Electron capture from He⁺ (n = 2) into Sc²⁰⁺ (n = 15)

An electron in ℝ³ has H = −½Δ − 21/r_A − 2/r_B in atomic units, with A and B fixed R apart. In ξ = (r_A+r_B)/R and η = (r_B−r_A)/R, the level 15tπ of ScHe²²⁺ has axial angular momentum m = 1, no node in ξ and 13 nodes in η, and 16uπ has one more in η (the names are those of the united atom). How close do their energies E come for 30 ≤ R ≤ 45?

Bounds are rounded outwards (lower ones down, upper ones up). Percentages and the tables' bounds on the gap come from the printed numbers.

A's n = 15 parabolic state with n₁ = 0, n₂ = 13 has E ≈ −49/50 − 2/R − 195/(7R²) − 403.1/R³, and B's n = 2 state with n₂ = 0 has E ≈ −1/2 − 21/R + 63/(2R³). To order 1/R these uncertified curves meet at 19/(12/25) = 39.6, and with all their terms at 37.4. Their combinations have 13 + 0 = 13 or 14 nodes in η.

With E = −2p²/R², 2r_Ar_B(H−E) is the sum of X = −∂(ξ²−1)∂ + 1/(ξ²−1) + p²(ξ²−1) − 23Rξ on ξ > 1 and Y = −∂(1−η²)∂ + 1/(1−η²) + p²(1−η²) − 19Rη on |η| < 1. Both levels use X's lowest eigenvalue α, with Y's 14th or 15th β. Those never coincide, so 15tπ and 16uπ can't cross. As α + β grows with p and vanishes at a level, the level is above a trial energy exactly when α + β > 0 there. On Laguerre and Legendre series, X and Y are diagonal plus a sum of squares. Dropping the squares beyond a cut gives exact floors under α and β, and zeroing the coefficients beyond it gives ceilings.
At R = 37.0043 and p = 27.0416, 15tπ has α ≤ −777.380 and β ≤ 777.379, so α + β ≤ −0.001, and 16uπ has α ≥ −777.381 and β ≥ 777.382, so α + β ≥ 0.001. In Y, 731.2(1−η²) − 703.1η crests at η = −0.48 with the value 900.2, 122.8 above 15tπ's β ≈ 777.4, so the electron has to tunnel from B to A.

At 37.0043, cuts at N Laguerre and L Legendre terms give:
N | L | 15tπ | 16uπ | apart by at least | time
3 | 35 | [−1.40, −1.06] | [−1.22, −1.02] | overlap | 40 ms
3 | 38 | [−1.096, −1.067] | [−1.083, −1.057] | overlap | 40 ms
4 | 41 | [−1.0709, −1.0680] | [−1.0682, −1.0672] | overlap | 40 ms
4 | 45 | [−1.068138, −1.068048] | [−1.068089, −1.068036] | overlap | 50 ms
5 | 49 | [−1.0680534, −1.0680526] | [−1.0680418, −1.0680410] | 0.0000108 | 50 ms
6 | 49 | [−1.0680527, −1.0680526] | [−1.0680411, −1.0680410] | 0.0000115 | 50 ms

From 30 to 45 the two trade places. The last column has each one's probability (uncertified) of being on B's side of the crest in Y's potential.
R | 15tπ | 16uπ | gap ≤ | on B
30 | [−1.202, −1.201] | [−1.110, −1.109] | 0.093 | >0.99, 0.01
37.002 | [−1.068084, −1.068083] | [−1.068056, −1.068055] | 2.9×10⁻⁵ | 0.96, 0.04
37.0035 | [−1.068062, −1.068061] | [−1.068048, −1.068047] | 1.5×10⁻⁵ | 0.80, 0.20
37.0043 | [−1.06805268, −1.06805267] | [−1.06804105, −1.06804104] | 1.17×10⁻⁵ | 0.48, 0.52
37.005 | [−1.068048, −1.068047] | [−1.068033, −1.068032] | 1.6×10⁻⁵ | 0.20, 0.80
37.007 | [−1.068038, −1.068037] | [−1.068004, −1.068003] | 3.5×10⁻⁵ | 0.03, 0.97
45 | [−1.045, −1.044] | [−0.967, −0.966] | 0.079 | <0.01, >0.99

A table says nothing between its rows, but the product RE falls as R grows, by the virial theorem. So on a stretch [x, y] the gap is at least (y × 16uπ's floor at y − x × 15tπ's ceiling at x)/y. For instance,
on [42.1, 45], (42.1×1.051 − 45×0.967)/45 ≥ 0.0162;
on [40.3, 42.1], (40.3×1.056 − 42.1×1)/42.1 ≥ 0.0108;
on [39.1, 40.3], (39.1×1.06 − 40.3×1.022)/40.3 ≥ 0.00643;
on [37.00431, 37.0045], (37.00431×1.0680525 − 37.0045×1.068039)/37.0045 ≥ 8.01×10⁻⁶;
on [37.00412, 37.00431], (37.00412×1.0680544 − 37.00431×1.068041)/37.00431 ≥ 7.91×10⁻⁶;
on [37.00392, 37.00412], (37.00392×1.0680566 − 37.00412×1.0680428)/37.00412 ≥ 8.02×10⁻⁶;
on [32, 34], (32×1.157 − 34×1.082)/34 ≥ 0.00694;
on [30, 32], (30×1.201 − 32×1.095)/32 ≥ 0.0309.
48 stretches prove a gap of at least 7.00×10⁻⁶, 65 stretches (3.3 s) prove 1.05×10⁻⁵, and 105 stretches (6.3 s) prove 1.14×10⁻⁵. So the least gap is in [1.14×10⁻⁵, 1.17×10⁻⁵], which fixes it to 2.6%; its top end is 0.0023% of He⁺'s n = 2 binding energy.

The slopes of the two series differ by 19/R² − 55.7/R³ − 1304/R⁴ = 0.0121 at R = 37.0. With that, Landau–Zener theory (no bound) gives even odds of capture in one passage at the radial speed π(1.17×10⁻⁵)²/(2 ln 2 × 0.0121) = 2.6×10⁻⁸.